The head of the 1 ← 0 band of ²⁴Mg³¹P

For the ⁴Σ⁻ state of ²⁴Mg³¹P, with electron spin ignored, let ρ = r/(2.561 Å) > 0 be the scaled bond length and z = 1 − 1/ρ. At rotational quantum number J, in cm⁻¹,

H_J = 0.1901(−d²/dρ² + J(J + 1)/ρ²) + V, V = 112500z² − 191000z³ − 176000z⁴ − 211000z⁵ + 2900000z⁶.

The constant B = 0.1901 belongs to the reduced mass 13.518 u. V was fitted to B3LYP/def2-TZVPP energies from 2.25 to 3.16 Å (rms error 1 cm⁻¹ about its unrounded minimum) and made to keep a single well outside that range; the rounded numbers define H_J.

Its eigenvalues are E(v, J), v = 0, 1, …. The R branch has lines R(J) = E(1, J + 1) − E(0, J). Find a J at which they stop rising and turn back, and prove it. All claims are about this model, not about experiment.

Bounds, including derived ones, are rounded outwards (lower ones down, upper ones up). Widths come from the rounded bounds, not all of which are printed.

An uncertified grid solution has rotational constants B₀ = 0.189089 and B₁ = 0.187028. With m = J + 1 the lines are then near 286.41 + 0.376117m − 0.002061m², highest at J ≈ 90.2. The centrifugal term −4Dm³, with D = 0.1901²/112500 = 3.21×10⁻⁷, moves this to 83.6, and the grid's own lines peak at J = 80. A proof needs opposite signs for

R(80) − R(79) = E(1, 81) − E(1, 80) − E(0, 80) + E(0, 79),
R(81) − R(80) = E(1, 82) − E(1, 81) − E(0, 81) + E(0, 80).

Upper bounds alone decide neither. Sharp lower bounds up to v = 1 need a rough one on v = 2. Sturm's theorem gives V ≥ 53900(z + 0.008)² − 7 on z < 1. This Kratzer potential has the exact levels 53900·1.008²·(1 − g/n²) − 7, with g = 53900/0.1901 = 283534.982 and n = v + ½ + √(g + (J + ½)²). Hence E(2, 79) ≥ 1681.2 (n = 540.882050), E(2, 80) ≥ 1710.3 (n = 541.030623), E(2, 81) ≥ 1739.8 (n = 541.181011) and E(2, 82) ≥ 1769.6 (n = 541.333213).

At J = 81, the 2 functions ρ^(738.2 + k) exp(−725ρ), k = 0, 1, have Ritz values θ = 1386.95, 1659.55, rounded up. The residuals (H − θᵢ)φᵢ of the Ritz vectors have the Gram matrix

G ≈ [71.94, −27.63; −27.63, 273.1].

The distances to 1739.8 are d = 352.9, 80.26. Lehmann's lower bounds are the eigenvalues of the matrix form of Temple's formula,

θᵢδᵢⱼ − Gᵢⱼ/√(dᵢdⱼ) ≈ [1386.74, 0.16; 0.16, 1656.14],

namely E(0, 81) ≥ 1386.73 and E(1, 81) ≥ 1656.14.

The table's first two rows take their upper bounds from ρ^738.2 to ρ^739.2, times exp(−725ρ), and each later row adds one power at either end. Widths of enclosures are relative to 2B = 0.3802, the spacing of lines near the band's origin. Bounds that are not printed are kept to 7 decimals. Lehmann's times leave out optimizing the Kratzer potential and the exponents.

lower bounds | width of E(0, 81) | width of E(1, 81) | R(80) − R(79) | R(81) − R(80) | time
Kratzer | 10800% | 30600% | [−158, 158] | [−158, 158] | 200 ms
Lehmann, 2 functions | 58% | 897% | [−3.7, 3.7] | [−3.7, 3.7] | 20 ms
Lehmann, 4 functions | 0.53% | 869% | [−3.4, 3.4] | [−3.4, 3.4] | 20 ms
Lehmann, 6 functions | 0.093% | 2.8% | [−0.012, 0.012] | [−0.017, 0.006] | 30 ms
Lehmann, 8 functions | 0.00024% | 0.22% | [−0.0008, 0.0009] | [−0.0064, −0.0045] | 30 ms
Lehmann, 10 functions | 2.6×10⁻⁵% | 0.0085% | [0.000066, 0.000130] | [−0.005465, −0.005397] | 40 ms
Lehmann, 12 functions | 2.6×10⁻⁵% | 0.00013% | [0.0000982, 0.0000994] | [−0.0054310, −0.0054296] | 50 ms
Lehmann, 14 functions | 2.6×10⁻⁵% | 2.6×10⁻⁵% | [0.0000986, 0.0000991] | [−0.0054305, −0.0054300] | 60 ms

Both signs are first decided with 10 functions. The last row gives

J | E(0, J) | E(1, J + 1) | R(J)
79 | [1327.3425851, 1327.3425852] | [1629.6263288, 1629.6263290] | [302.2837436, 302.2837439]
80 | [1356.9225225, 1356.9225226] | [1659.2063651, 1659.2063652] | [302.2838425, 302.2838427]
81 | [1386.8547768, 1386.8547769] | [1689.1331891, 1689.1331893] | [302.2784122, 302.2784125]

So the R branch of ²⁴Mg³¹P turns back at J = 80, about 15.9 cm⁻¹ above the band's origin. The rigid estimate 90.2 is 10 lines too late, and the corrected one, 83.6, is 4 lines too late.

Gaps and ratios use the printed bounds unless stated. Intermediate decimals and uncertified values are each rounded from full precision, but the formula for the lines and both estimates of J use the printed constants.